Bounding an observable with 2-RDM conditions: one N–H σ bond and one lone pair of the molecule NB(N)N

The molecule BH₆N₃ (SMILES NB(N)N, with its heavy atoms numbered from the left). Bond lengths in Å: N3–H7 1.00. We keep 4 electrons in 5 localized RHF/6-31G orbitals, and freeze the other 28. Filled in the mean field: 1 = σ(N3–H7), 2 = p(N3). Empty: 3 = σ*(N3–H7), 4 = outer p(N3), 5 = outer sp(N3). Outer orbitals lie beyond the valence shells.

H = Σ h_pq E_pq + ½ Σ (pq|rs)(E_pq E_rs − δ_qr E_ps), where E_pq = a_p†a_q + b_p†b_q, and a and b annihilate up and down electrons. Our bounds are for this finite model, defined by these rounded integrals, with h_pq = h_qp, (pq|rs) = (qp|rs) = (rs|pq) and all others zero. Repulsion integrals under 3 were replaced by their mean field. All energies are in millihartree.
h11 = −2561, h22 = −2021, h33 = −1510, h44 = −892, h55 = −587, h12 = 14, h13 = −278, h15 = 239, h23 = 6, h24 = 341, h25 = 4, h34 = −3, h35 = 130, h45 = 4
(11|11) = 755, (11|22) = 531, (11|33) = 682, (11|44) = 486, (11|55) = 540, (22|22) = 603, (22|33) = 495, (22|44) = 537, (22|55) = 449, (33|33) = 676, (33|44) = 463, (33|55) = 501, (44|44) = 511, (44|55) = 424, (55|55) = 454
(12|12) = 44, (13|13) = 172, (14|14) = 16, (15|15) = 69, (23|23) = 22, (24|24) = 113, (25|25) = 27, (34|34) = 20, (35|35) = 61, (45|45) = 44
(11|13) = 48, (11|15) = −125, (11|23) = −3, (11|24) = −108, (11|35) = −42, (11|45) = −3, (22|12) = −5, (22|13) = 127, (22|15) = −50, (22|24) = −134, (22|25) = −4, (22|34) = 3, (22|35) = −64, (22|45) = −3, (33|13) = 11, (33|15) = −123, (33|23) = −3, (33|24) = −108, (33|35) = −21, (44|12) = −5, (44|13) = 109, (44|15) = −47, (44|24) = −117, (44|25) = −4, (44|34) = 3, (44|35) = −63, (44|45) = −4, (55|13) = 37, (55|15) = −52, (55|24) = −54, (55|35) = −28
(12|14) = −9, (12|23) = 25, (12|25) = 14, (12|34) = −25, (12|45) = 35, (13|15) = −21, (13|24) = −77, (13|35) = −91, (14|23) = −14, (14|25) = 13, (14|34) = 9, (15|24) = 47, (15|35) = 15, (23|34) = −16, (23|45) = 16, (24|35) = 44, (25|45) = 25, (34|45) = −20

We want two-sided bounds on A = m1n4, a charge correlation of σ(N3–H7) and outer p(N3), in the lowest singlet. Which conditions matter for it? The variational 2-RDM (two-electron reduced density matrix) lower bound, or bootstrap, is a semidefinite program. Its unknowns are the one- and two-body moments (expectation values), and it minimizes ⟨H⟩ under conditions that the true state meets. The moments that it finds, the minimizer, need not be those of any state. They can be taken real, and averaged over spin rotations. We start with the sum rules ⟨N⟩ = 4, ⟨E_pq N⟩ = 4⟨E_pq⟩ and ⟨S²⟩ = 0, and with ⟨O†O⟩ ≥ 0 for every O that removes two electrons (the P condition), adds two (Q) or moves one (G). To bound A, we minimize ⟨A⟩ or ⟨−A⟩ instead, with the ceiling ⟨H⟩ ≤ −5802.58, which is just above the energy of CISD (up to two electrons moved from 22000). We build several such CI states with the help of the exact eigenvector, and pick one with a small error. At each step we try further conditions, going on to larger ones, up to a limit, if none gains much. We shortlist them by their results, and from that list keep the cheapest that narrows the range at least two thirds as much as the best. Tables also give the gain in the energy bound.

For orbital 1, say, α1 = a1†a1, β1 = b1†b1, α1′ = 1 − α1, n1 = E11, m1 = 2 − n1, S1 is its spin, and z1, s1 and d1 project on zero, single and double occupation. A configuration lists the number of electrons in each orbital. We compare with a trial state, here the lowest singlet eigenvector, at −5802.840. Its main configurations, with their weights rounded down, are 22000 98.5%, 02200 0.70%, 11110 0.32%, 20020 0.25%, 11011 0.07%, 02002 0.03%. Numbers are computed in floating point unless they are called proved. Proved bounds are rounded outwards. Unproved energies and gains can be off by 1 in their last digit, as we round them so that they add up. Working uses the printed numbers, an expectation value given without working uses the unrounded moments, and a 0 may be a small number rounded.

The trial state has ⟨A⟩ = 0.00428. Adding λA to H, made Hermitian, would change its energy by λ⟨A⟩ − ½χλ² to second order, with χ = 0.00422 per hartree. So actual states with a small extra energy g can shift ⟨A⟩ by about √(2χg). P, Q and G bound the energy by −5803.701, which is g = 1.121 below the ceiling, and that suggests a range of ±0.00308. Diagonalizing H + λA for all λ shows that actual singlet states within that g shift it by −0.00248 and +0.00383 at most.

Step 1. The range is 0.00200 to 0.01399, a width of 0.01199. We always look at the end that is further from the trial state's value. Here that is the upper end, the minimizer of ⟨−A⟩. We show a few of the moments, rounded, in units of 10⁻⁴. We mostly pick ones that differ a lot from the trial state's, or that A or a test below depends on.
moment | meaning | trial state | minimizer
d4 | outer p(N3) doubly occupied | 27 | 52
m1m2 | holes in σ(N3–H7) times holes in p(N3) | 42 | 145
m1n4 | holes in σ(N3–H7) times electrons in outer p(N3) | 43 | 140
n3n4 | electrons in σ*(N3–H7) times electrons in outer p(N3) | 34 | 128
S1·S4 | spin correlation of σ(N3–H7) and outer p(N3) | 8 | 21
S3·S4 | spin correlation of σ*(N3–H7) and outer p(N3) | −9 | −19
E42² | a pair from p(N3) to outer p(N3) | −1021 | −1355
Against the trial state, the minimizer changes the terms of H that move no electrons by +6.15. Among the others, it saves most on moving a pair from p(N3) to outer p(N3) (−3.78), then a pair from σ(N3–H7) to σ*(N3–H7) (−1.99).
With K = n3 + n4 + n5 electrons excited, ⟨K(K − 1)⟩/⟨K⟩ would be 1 for double excitations alone. It is 1.01 in the trial state and 1.64 in the minimizer, whose excitations come in larger bunches.

To find the numbered tests, we scan thousands of simple inequalities at the minimizer, and pick a few that it breaks, favouring short ones with a large estimated gain.

Erdahl's T2 condition is ⟨O†O + OO†⟩ ≥ 0 for any sum O of products of a creator followed by two annihilators. The three-body terms cancel.
(1) This tests the amplitude for moving two electrons from p(N3) and σ*(N3–H7) to σ(N3–H7) and outer p(N3) with the T2 operators u = b3†a2a3, v = b4†a2a4 and w = b3†a1a4, writing (u,v) for ⟨u†v + vu†⟩.
(u,u) = ⟨α2α3β3′ + α2′α3′β3⟩ = ⟨α3 − α2′α3 + α2′β3 − α3β3⟩ = 98 − 27 + 38 − 82 = 27
(v,v) = ⟨α2α4β4′ + α2′α4′β4⟩ = ⟨α4 − α2′α4 + α2′β4 − α4β4⟩ = 66 − 66 + 51 − 52 = −1, which is already impossible
(w,w) = ⟨α1β3′α4 + α1′β3α4′⟩ = ⟨α4 + α1′β3 − α1′α4 − β3α4⟩ = 66 + 85 − 28 − 38 = 85
(u,v) = ⟨−a3†b4†b3a4⟩ = −13
(u,w) = ⟨a1†a4†a3a2⟩ = 51
(v,w) = ⟨−a1†b4†b3a2⟩ = −14
For O = 3u + 3v − w, (O,O) = 9(27) + 9(−1) + 85 + 18(−13) − 6(51) − 6(−14) = −137, which is impossible. The trial state gives 14.2.

(2) The spin of outer p(N3) can't pair fully with p(N3) and σ*(N3–H7) at once. They have spin j ≤ 1, and its product with a spin ½ is at least −(j + 1)/2. So S4·(S2 + S3) ≥ −s4.
⟨s4 + S2·S4 + S3·S4⟩ = 29 + (−22) + (−19) = −12, which is impossible. The trial state gives 4.5.

(3) The spin of outer p(N3) can couple to σ(N3–H7) only while that holds one electron, and S1·S4 is −¾ in a singlet and ¼ in a triplet. So S1·S4 ≤ ¼ s1.
⟨¼ s1 − S1·S4⟩ = ¼(30) − 21 = −13.5, which is impossible. The trial state gives 2.

T1 is like T2, but for products of three annihilators. Three sets in braces give the orbitals for each of O's three factors. Doublet or quartet limits O to that spin. We can ask that a few orbitals have a positive reduced density matrix, with only the electron numbers and spins that the other orbitals can complete. Its higher moments are new unknowns, shared with any other condition on those orbitals. The Brillouin conditions are ⟨[H, E_pq]⟩ = 0, which holds in any eigenstate.
A condition's cost is its number of Lagrange multipliers: one for an equation or inequality, and r(r + 1)/2 for each spin block with r rows, which makes 1000 for P, Q and G.
To search for good orbitals for a type of condition, we estimate the gains of many choices for the end that we look at, solve with up to three of the most promising, and list the best for that end. Other candidates may just take the orbitals of a numbered test. In all we solve with 12 conditions, and list 10.
condition | cost | energy gain | least ⟨A⟩ | greatest ⟨A⟩ | width
(2) alone | 1 | 0.000 | 0.00200 | 0.01331 | 0.01131
(1) alone | 1 | 0.004 | 0.00200 | 0.01154 | 0.00954
(3) alone | 1 | 0.000 | 0.00200 | 0.01318 | 0.01118
(1) with any coefficients | 6 | 0.098 | 0.00205 | 0.01083 | 0.00878
Brillouin conditions | 10 | 0.000 | 0.00200 | 0.01399 | 0.01199
(3) for every choice of orbitals | 20 | 0.000 | 0.00201 | 0.01315 | 0.01114
T2 on {3,4}†{4}{1,2} | 46 | 0.007 | 0.00200 | 0.01170 | 0.00970
T1 on {1,3}{1,3}{2,3,4} | 58 | 0.022 | 0.00201 | 0.01027 | 0.00826
density matrix of {2,3,4} | 91 | 0.032 | 0.00201 | 0.01172 | 0.00971
quartet T2 on {1,3,4}†{1,3,4}{2,3,4} | 171 | 0.269 | 0.00217 | 0.00817 | 0.00600
The Brillouin conditions close 0% of the energy gap, and 0% of the range. We keep quartet T2 on {1,3,4}†{1,3,4}{2,3,4}.

Step 2. We look at the upper end, the minimizer of ⟨−A⟩. The unit is now 10⁻⁵.
moment | meaning | trial state | minimizer
z2 | p(N3) empty | 289 | 364
m1m2 | holes in σ(N3–H7) times holes in p(N3) | 419 | 885
m1n4 | holes in σ(N3–H7) times electrons in outer p(N3) | 428 | 817
m2n4 | holes in p(N3) times electrons in outer p(N3) | 1450 | 1835
E31E42 | electrons from σ(N3–H7) to σ*(N3–H7) and from p(N3) to outer p(N3) | 10838 | 12547
⟨K(K − 1)⟩/⟨K⟩ is 1.22, against 1.01 in the trial state.

(4) W = 8 S2·S4 + 5 S1·S2 vanishes unless p(N3) has an unpaired electron. If only orbital 4 has one too, W ≥ −6, and if only 1 has, W ≥ −15/4. If both have, W is 13/4 in the quartet and −27/4 or ¼ in the doublets. So W ≥ −(27/4) s2.
⟨(27/4) s2 + 8 S2·S4 + 5 S1·S2⟩ = (27/4)(511) + 8(−342) + 5(−156) ≈ −67, which is impossible. The trial state gives 5.6.

(5) This tests the amplitude for moving two electrons from σ(N3–H7) and σ*(N3–H7) to p(N3) and outer p(N3) with the T1 operators u = a2a4b4, v = b1a3a4 and w = a2a5b5.
(u,u) = ⟨α2α4β4 + α2′α4′β4′⟩ = ⟨α2′ − α2′α4 − α2′β4 + α4β4⟩ = 619 − 573 − 345 + 311 = 12
(v,v) = ⟨β1α3α4 + β1′α3′α4′⟩ = ⟨β1′ − β1′α3 − β1′α4 + α3α4⟩ = 1055 − 753 − 243 + 115 = 174
(w,w) = ⟨α2α5β5 + α2′α5′β5′⟩ = ⟨α2′ − α2′α5 − α2′β5 + α5β5⟩ = 619 − 59 − 77 + 70 = 553
(u,v) = ⟨a2†b4†b1a3⟩ = 50
(u,w) = ⟨a5†b5†b4a4⟩ = 93
(v,w) = 0
For O = 7u − 2v − w, (O,O) = 49(12) + 4(174) + 553 − 28(50) − 14(93) + 4(0) = −865, which is impossible. The trial state gives 530.

Braces limit O to some orbitals.
We solve with 15 conditions, and list 9.
condition | cost | energy gain | least ⟨A⟩ | greatest ⟨A⟩ | width
(5) alone | 1 | 0.002 | 0.00217 | 0.00806 | 0.00589
(4) alone | 1 | 0.000 | 0.00218 | 0.00816 | 0.00598
Brillouin conditions | 10 | 0.001 | 0.00217 | 0.00817 | 0.00600
(4) for every choice of orbitals | 60 | 0.001 | 0.00218 | 0.00816 | 0.00598
density matrix of {1,3,5} | 91 | 0.211 | 0.00243 | 0.00767 | 0.00524
T2 on {1,2,3}†{4}{1,2} | 99 | 0.022 | 0.00219 | 0.00794 | 0.00575
T1 on {1,2}{4,5}{3,4,5} | 157 | 0.013 | 0.00218 | 0.00800 | 0.00582
T1 on {1,2,3,5} | 220 | 0.093 | 0.00231 | 0.00803 | 0.00572
quartet T2 on {1,2,3,5}†{1,3,4}{2,3,4} | 300 | 0.212 | 0.00239 | 0.00720 | 0.00481
We keep quartet T2 on {1,2,3,5}†{1,3,4}{2,3,4}.

Step 3. We look at the upper end, the minimizer of ⟨−A⟩. The unit is now 10⁻⁴.
moment | meaning | trial state | minimizer
m2 | holes in p(N3) | 98 | 120
n4 | electrons in outer p(N3) | 93 | 115
m1n4 | holes in σ(N3–H7) times electrons in outer p(N3) | 43 | 72
E31E42 | electrons from σ(N3–H7) to σ*(N3–H7) and from p(N3) to outer p(N3) | 1084 | 1301
E51E42 | electrons from σ(N3–H7) to outer sp(N3) and from p(N3) to outer p(N3) | −515 | −569

T2′ extends T2 by letting each of its two squares add its own single annihilators, on any of the same orbitals, to O. A triangle inequality says that the probabilities of an occupation pattern on three spin orbitals and of its opposite have a nonnegative sum. The stability condition is ⟨[O†, [H, O]]⟩ ≥ 0 for every combination O of the E_pq, which keeps N and S and so can't lower the energy.
We solve with 16 conditions, and list 9.
condition | cost | energy gain | least ⟨A⟩ | greatest ⟨A⟩ | width
Brillouin conditions | 10 | 0.000 | 0.00240 | 0.00720 | 0.00480
doublet T2 on {1,5}†{2,4}{3,5} | 136 | 0.012 | 0.00243 | 0.00716 | 0.00473
all triangle inequalities | 240 | 0.000 | 0.00239 | 0.00720 | 0.00481
quartet T2 on {1,2,3,5} | 300 | 0.080 | 0.00250 | 0.00693 | 0.00443
stability condition | 325 | 0.000 | 0.00239 | 0.00720 | 0.00481
T2′ on {2,4,5}†{1,2}{1,2,3} | 640 | 0.039 | 0.00242 | 0.00701 | 0.00459
quartet T2 on {1,2,3,5}†{1,3,4,5}{2,3,4,5} | 820 | 0.218 | 0.00264 | 0.00653 | 0.00389
all of T1 | 875 | 0.216 | 0.00264 | 0.00679 | 0.00415
T2′ on {1,3,4,5} | 2928 | 0.113 | 0.00252 | 0.00683 | 0.00431
We keep quartet T2 on {1,2,3,5}†{1,3,4,5}{2,3,4,5}.

Step 4. We look at the upper end, the minimizer of ⟨−A⟩.
moment | meaning | trial state | minimizer
m2 | holes in p(N3) | 98 | 116
m1n4 | holes in σ(N3–H7) times electrons in outer p(N3) | 43 | 65
S2·S4 | spin correlation of p(N3) and outer p(N3) | −26 | −36
E31E42 | electrons from σ(N3–H7) to σ*(N3–H7) and from p(N3) to outer p(N3) | 1084 | 1285
E51E42 | electrons from σ(N3–H7) to outer sp(N3) and from p(N3) to outer p(N3) | −515 | −583

We solve with 20 conditions, and list 10. From a long list like this one we also drop some at random, but never the best of all for that end.
condition | cost | energy gain | least ⟨A⟩ | greatest ⟨A⟩ | width
Brillouin conditions | 10 | 0.000 | 0.00264 | 0.00653 | 0.00389
density matrices of {1,2,3} and {1,3,5} | 182 | 0.014 | 0.00266 | 0.00648 | 0.00382
all triangle inequalities | 240 | 0.000 | 0.00264 | 0.00653 | 0.00389
stability condition | 325 | 0.000 | 0.00264 | 0.00653 | 0.00389
density matrices of {1,2,3}, {1,2,4}, {1,2,5} and {1,3,5} | 364 | 0.018 | 0.00267 | 0.00644 | 0.00377
density matrix of {1,2,3,5} | 475 | 0.029 | 0.00268 | 0.00633 | 0.00365
all of T1 | 875 | 0.022 | 0.00268 | 0.00644 | 0.00376
quartet T2 | 1275 | 0.028 | 0.00269 | 0.00642 | 0.00373
T2′ on {1,2,3,4,5}†{1,2}{1,3,4,5} | 4285 | 0.014 | 0.00267 | 0.00649 | 0.00382
all of T2′ | 10455 | 0.152 | 0.00288 | 0.00608 | 0.00320
We keep all of T2′.

For comparison, we add whole conditions to P, Q and G in place of ours.
condition | cost | energy gap | width | width with the Brillouin conditions too
all of T1 | 875 | 0.233 | 0.00460 | 0.00460
all of T2′ | 10455 | 0.010 | 0.00320 | 0.00320

For the conditions that we kept, the Lagrange multipliers write A and −A as constants plus terms with nonnegative expectation values (sum-of-squares certificates, too long to print). Rounding them and the trial state, checking in exact arithmetic and rounding the result outwards proves 0.00288 ≤ ⟨A⟩ ≤ 0.00609.